Stretching zero-point energy of carbonyl fluoride

Consider the 3 bonds of carbonyl fluoride (SMILES O=C(F)F), leaving out all other motion: 1 is C–O (1.170 Å, a = 2.32 Å⁻¹); 2 and 3 are C–F (1.319 Å, a = 2.2 Å⁻¹). With Δrᵢ a bond's extension and aᵢ its Morse parameter, let xᵢ = aᵢΔrᵢ ∈ ℝ, pᵢ = −i∂/∂xᵢ and yᵢ = 1 − exp(−xᵢ). Wilson's kinetic matrix and B3LYP/def2-TZVPP force constants, rounded and without couplings under 0.4%, give symmetric matrices g and f. In cm⁻¹, H = p·gp + y·fy, with

p·gp = 13.2p₁² + 11.1(p₂² + p₃²) − 8.5(p₁p₂ + p₁p₃) − 4.1p₂p₃,
y·fy = 73200y₁² + 34200(y₂² + y₃²) + 11000(y₁y₂ + y₁y₃) + 10000y₂y₃.

Bound its lowest eigenvalue E. All claims are about this model, not about experiment.

Bounds, including any figure marked "at least", are rounded outwards (lower ones down, upper ones up); within lower bounds, ε and d·η/2 are rounded up, and the bonds' energies down, while the full N is shrunk slightly. The percentages below come from the printed numbers.

Uncoupled, each bond would be a Morse oscillator with energy √(gᵢᵢfᵢᵢ) − gᵢᵢ/4, in all 979.675 + 2·613.358 = 2206.391. Since |2gᵢⱼpᵢpⱼ| ≤ ε(gᵢᵢpᵢ² + gⱼⱼpⱼ²) for ε = |gᵢⱼ|/√(gᵢᵢgⱼⱼ), and likewise for f, paying for the cross terms leaves the shares (0.296, 0.463, 0.463) of the gᵢᵢ and (0.78, 0.743, 0.743) of the fᵢᵢ. So E ≥ 471.34 + 2·360.09 = 1191.52, and with one quantum in bond 2 the next level is at least 1903.99.

Completing a square with any vector field F(x) gives p·gp ≥ div F − F·g⁻¹F. Take F = N(y − η) for a matrix N with diagonal d, so that div F = Σdᵢ(1 − yᵢ), and put η = f⁻¹d/2. What remains is a quadratic form, and

E ≥ tr N − d·η/2 whenever f − Nᵀg⁻¹N ⪰ 0.

For N = diag(687.7, 437.5, 437.5) that matrix has the pivots 21800, 7330, 16.2, and E ≥ 1562.7 − 3.56. The choice N = √(gf) makes the matrix vanish. Its trace is half the sum of the harmonic frequencies 971.8, 1239.3, 1991.4, which before their rounding is at least 2101.26. It has d = (947.16, 577.05, 577.05) and η = (0.00548, 0.00659, 0.00659), whose unrounded values give d·η/2 ≤ 6.40. A rounded version that passes the test exactly is N = [947.15, −63.44, −63.44; −176.38, 577.05, −42.61; −176.38, −42.61, 577.05], which gives 2094.85.

From above, take the product of exp(−bᵢ(1 − mᵢ)xᵢ + bᵢyᵢ), with b = (74.47, 55.51, 55.51) and means ⟨y⟩ = m = (0.00565, 0.00707, 0.00707). Its energy is 1100.53 (kinetic) + 1100.45 (variances) + 7.13 (m·fm). Ritz's method multiplies it by polynomials in y. Each distance below is to the best opposite bound, 2094.86 or 2095.24, relative to the anharmonic correction 6.40.

method | bound | distance | time
N diagonal | ≥ 1559.14 | 8380% | 20 ms
N full (9 entries) | ≥ 2094.86 | 5.9% | 3 ms
degree 0 (1 function) | ≤ 2208.2 | 1770% | 20 ms
degree 2 (10 functions) | ≤ 2105.8 | 171% | 20 ms
degree 4 (35 functions) | ≤ 2096.4 | 24% | 30 ms
degree 6 (84 functions) | ≤ 2095.38 | 8.1% | 30 ms
degree 8 (165 functions) | ≤ 2095.26 | 6.3% | 30 ms
degree 12 (455 functions) | ≤ 2095.24 | 5.9% | 40 ms

Temple's inequality cannot start, since 1903.99 is 191 below the trial energy. So 2094.86 ≤ E ≤ 2095.24 for carbonyl fluoride, and the uncoupled value is too high by at least 110.

Forcing some entries of N to zero, and maximizing its trace again, shows what the 2 kinds of pair with the largest |NᵢⱼNⱼᵢ| are worth; the loss is the fall in the lower bound. Couplings are relative to the geometric mean of the diagonal, and the correlation of the y's is the Ritz state's.

pairs | bonds | in g | in f | correlation | loss
(1,2) (1,3) | C–O, C–F | −0.351 | 0.110 | −0.225 | 340
(2,3) | C–F, C–F | −0.185 | 0.146 | −0.183 | 68

Gaps and ratios use the printed bounds unless stated. Intermediate decimals and uncertified values are each rounded from full precision. The final lower bound is that of the full N, kept to eight decimals. The rounded N that is printed proves less.